Stability against breakup of a biexciton with hole masses 10 and 1.5 and electron masses 2 and 1 in a plane

Four point charges move in a continuous plane, with H = Σ pᵢ²/2mᵢ + Σᵢ<ⱼ qᵢqⱼ/rᵢⱼ and ħ = 1. Particles 1 to 4 have charges +1, −1, +1, −1 and masses 10, 2, 1.5, 1. E is the bottom of the spectrum, at zero total momentum. Labels such as 12 name groups of particles. Is there a bound state, and by how much?

All bounds are rounded outwards (lower ones down, upper ones up), with T and the required −V rounded up. Percentages come from the printed numbers and, except the first trial function's, are rounded down.

By the HVZ theorem the continuum starts at the lowest breakup into two fragments. A trial energy proves binding only against lower bounds on those. A fragment with no attraction counts as 0, and a pair with attraction −g/r and ν = 1/mᵢ + 1/mⱼ has −2g²/ν. Triples are bounded below by a verified local energy (Barta) or by their pairs. Upper bounds come from Gaussians or from their own breakups. Rounded outwards:
12: g = 1, ν = 0.6, energy [−3.3334, −3.3333]
14: g = 1, ν = 1.1, energy [−1.8182, −1.8181]
23: g = 1, ν = 7/6, energy [−1.7143, −1.7142]
34: g = 1, ν = 5/3, energy −1.2
123: [−3.3481, −3.3374], at least 0.11% below its pair 12
124: [−3.3463, −3.3352], at least 0.053% below its pair 12
134: [−1.8662, −1.8562], at least 2.0% below its pair 14
234: [−1.7476, −1.7376], at least 1.3% below its pair 23

The breakups are:
fragments | their charges | energy
12 + 34 | 0, 0 | [−4.5334, −4.5333]
14 + 23 | 0, 0 | [−3.5325, −3.5323]
123 + 4 | +1, −1 | [−3.3481, −3.3374]
124 + 3 | −1, +1 | [−3.3463, −3.3352]
134 + 2 | +1, −1 | [−1.8662, −1.8562]
234 + 1 | −1, +1 | [−1.7476, −1.7376]
13 + 24 | +2, −2 | 0
The lowest is 12 + 34.

A first trial function is exp(−Σ aᵢⱼrᵢⱼ²), with a₁₂ = 4.4, a₁₄ = 0.0087, a₂₃ = 0.0078, a₃₄ = 0.56 and the rest zero. Its kinetic energy is Σaν ≈ (4.4 × 0.6 + 0.0087 × 1.1 + 0.0078 × 7/6 + 0.56 × 5/3) ≈ 3.59. Each ⟨1/r⟩ is √(2π/Ω), where Ω is the pair's resistance in a network of conductances aᵢⱼ: Ω₁₂ = 0.2271, Ω₁₃ = 61.15, Ω₁₄ = 61.05, Ω₂₃ = 61.16, Ω₂₄ = 61.07, Ω₃₄ = 1.773. The potential energy is −5.260 + 0.3205 − 0.3208 − 0.3205 + 0.3208 − 1.883 ≈ −7.14. The total, about −3.55, is 22% short of −4.5334.

Sums of such Gaussians, with every aᵢⱼ locally optimized as a random search adds terms, under a growing cap on their widths, give in ball arithmetic the upper bounds U. Margins are relative, and rounded down.
Gaussians | U | margin below −4.5334 | seconds
1 | −3.55 | −21.7% | 0.04
3 | −4.28 | −5.59% | 0.1
8 | −4.49 | −0.958% | 0.4
20 | −4.5879 | 1.20% | 0.8
60 | −4.6347 | 2.23% | 1.7
200 | −4.6401 | 2.35% | 6.5

U first passes −4.5334 with 20 Gaussians. The system is bound, by at least 0.106. A separate splitting of H into triples gives E ≥ −5.344, so the binding energy is at most 0.811.

In the last trial state (⟨1/r⟩ is rounded so as to raise the energy, and ⟨r⟩ is uncertified):
pairs | qᵢqⱼ | ⟨1/r⟩ | ⟨r⟩ | ⟨r⟩ of the pair alone
12 | −1 | 6.1468 | 0.341 | 0.300
13 | +1 | 1.3981 | 1.20 | –
14 | −1 | 1.8254 | 1.18 | 0.550
23 | −1 | 1.7614 | 1.18 | 0.583
24 | +1 | 1.3909 | 1.25 | –
34 | −1 | 2.3354 | 0.836 | 0.833
Its potential energy is thus V ≤ −9.2800, and its kinetic energy is found to be T ≤ 5.2930/m₁ + 5.0320/m₂ + 0.97341/m₃ + 0.94596/m₄. For other masses the same state, best dilated, gives E ≤ −V²/(4T). That proves binding if it's below each breakup whose fragments don't have opposite charges, since a 1/r tail binds any that do. For example:
change | T | E ≤ | those breakups ≥ | verdict
m₁ × 0.8 | 4.7726 | −4.511 | −4.400 (12 + 34) | bound
m₁ × 1.25 | 4.5344 | −4.748 | −4.649 (12 + 34) | bound
m₂ × 0.8 | 5.2692 | −4.085 | −3.959 (12 + 34) | bound
m₂ × 1.25 | 4.1370 | −5.204 | −5.200 (12 + 34) | bound
m₃ × 0.8 | 4.8025 | −4.482 | −4.425 (12 + 34) | bound
m₃ × 1.25 | 4.5105 | −4.773 | −4.638 (12 + 34) | bound
m₄ × 0.8 | 4.8767 | −4.414 | −4.377 (12 + 34) | bound
m₄ × 1.25 | 4.4511 | −4.836 | −4.697 (12 + 34) | bound
At the original masses it's enough that −V ≥ 9.1730 > √(4 × 4.6402 × 4.5334). The repulsions add up to at most 2.789 and can only raise thresholds, so they could all be 3.8% stronger.